Randomly frozen atoms in a harmonic two-leg ladder: the zero-point energy

Atoms of mass 1 on the infinite two-leg ladder have one displacement x each. A site has 2 leg bonds and 1 rung bond. A bond costs ½K(x_i − x_j)², with K = 1 (leg) and 3 (rung), and each site has a tether ½x². Independently, with probability 1/2, each atom is frozen in place.
Bound the quantum ground-state energy per atom, e, with ħ = 1.

Bounds and ranges, including those in percent, are rounded outwards (lower ends down, upper ends up). Gaps and other percentages come from the printed bounds.

Let ξ = 1 or 0 be the factor on an atom's inverse mass, so that ξ_k = ⟨ξᵏ⟩ = 1/2 for every k ≥ 1. With D the force-constant matrix in mass-weighted coordinates, e = ½ tr √D per atom. This is 1.167060 to 1.167061 if every ξ = 1, and 0 if every ξ = 0. It is jointly concave in the ξ's and, as a trace norm, jointly convex in their square roots. By Jensen's inequality, the uniform crystal with ξ = 1/2 gives e ≤ 0.826, and that with ξ = 1/4 = ⟨√ξ⟩² gives e ≥ 0.583. The latter is also the energy of two pure domains, up to rounding.

At most μ₀ = 1/2 mode per atom can have ω > 0. The moments μ_k = tr Dᵏ per atom are sums over closed walks on the atoms. Staying has the weight 6/m, and stepping along a bond −K/m. Using one atom j times brings a factor ξ_j:
μ₁ = 6ξ₁ = 3
μ₂ = 36ξ₂ + 11ξ₁² = 83/4
μ₃ = 216ξ₃ + 198ξ₁ξ₂ = 315/2
μ₄ = 1296ξ₄ + 1584ξ₁ξ₃ + 875ξ₂² + 76ξ₁²ξ₂ + 36ξ₁⁴ = 2549/2
μ₅ = 7776ξ₅ + 11880ξ₁ξ₄ + 14370ξ₂ξ₃ + 1140ξ₁²ξ₃ + 1140ξ₁ξ₂² + 1080ξ₁³ξ₂ = 10803

Now 2e sums ω over the modes, and μ_k sums ω²ᵏ. By Hölder's inequality, e ≤ ½√(μ₀μ₁) ≤ 0.6124 and e ≥ ½√(μ₁³/μ₂) ≥ 0.5703. Polynomials that are nonnegative for ω ≥ 0 and have no odd power beyond ω, summed over the modes, do better:
(ω − 2)²(ω − 3)²(ω² + 10ω + 31) = ω⁶ − 32ω⁴ + 583ω² − 1500ω + 1116 ≥ 0, so 3000e ≤ 1116μ₀ + 583μ₁ − 32μ₂ + μ₃, or e ≤ 0.6002.
ω(ω − 2)²(ω − 3)²(31ω³ + 310ω² + 1111ω + 1500) = 31ω⁸ − 842ω⁶ + 8623ω⁴ − 50004ω² + 54000ω ≥ 0, so 108000e ≥ 50004μ₁ − 8623μ₂ + 842μ₃ − 31μ₄, or e ≥ 0.5943.

Such polynomials with n double roots need the moments up to μ_2n, and the best roots are Gauss nodes. The moments are exact, from an expansion in the fluctuations of ξ with the listed number of terms.
n | μ_2n/μ_(2n−1) | terms | e ≥ | e ≤ | gap/upper bound | seconds from n − 1 to n
2 | 8.09 | 215 | 0.5946 | 0.6001 | 0.92% | 0.003
3 | 8.77 | 847 | 0.59855 | 0.59922 | 0.11% | 0.005
4 | 9.18 | 2974 | 0.599009 | 0.599156 | 0.025% | 0.008
5 | 9.43 | 9542 | 0.599111 | 0.599144 | 0.0055% | 0.02
6 | 9.59 | 29630 | 0.599135 | 0.599142 | 0.0012% | 0.07
In all, 0.599135 ≤ e ≤ 0.599142.

The random mixture lies 2.674% to 2.676% above two pure domains. At other probabilities, with n = 9:
probability | μ₁ | μ₂ | e ≥ | e ≤ | excess over domains
0.1 | 5.4 | 41.31 | 1.056498 | 1.056501 | 0.584% to 0.586%
0.25 | 4.5 | 33.1875 | 0.887637 | 0.887638 | 1.409% to 1.411%
0.75 | 1.5 | 9.6875 | 0.302973 | 0.302974 | 3.841% to 3.842%
0.9 | 0.6 | 3.71 | 0.121967 | 0.121968 | 4.507% to 4.509%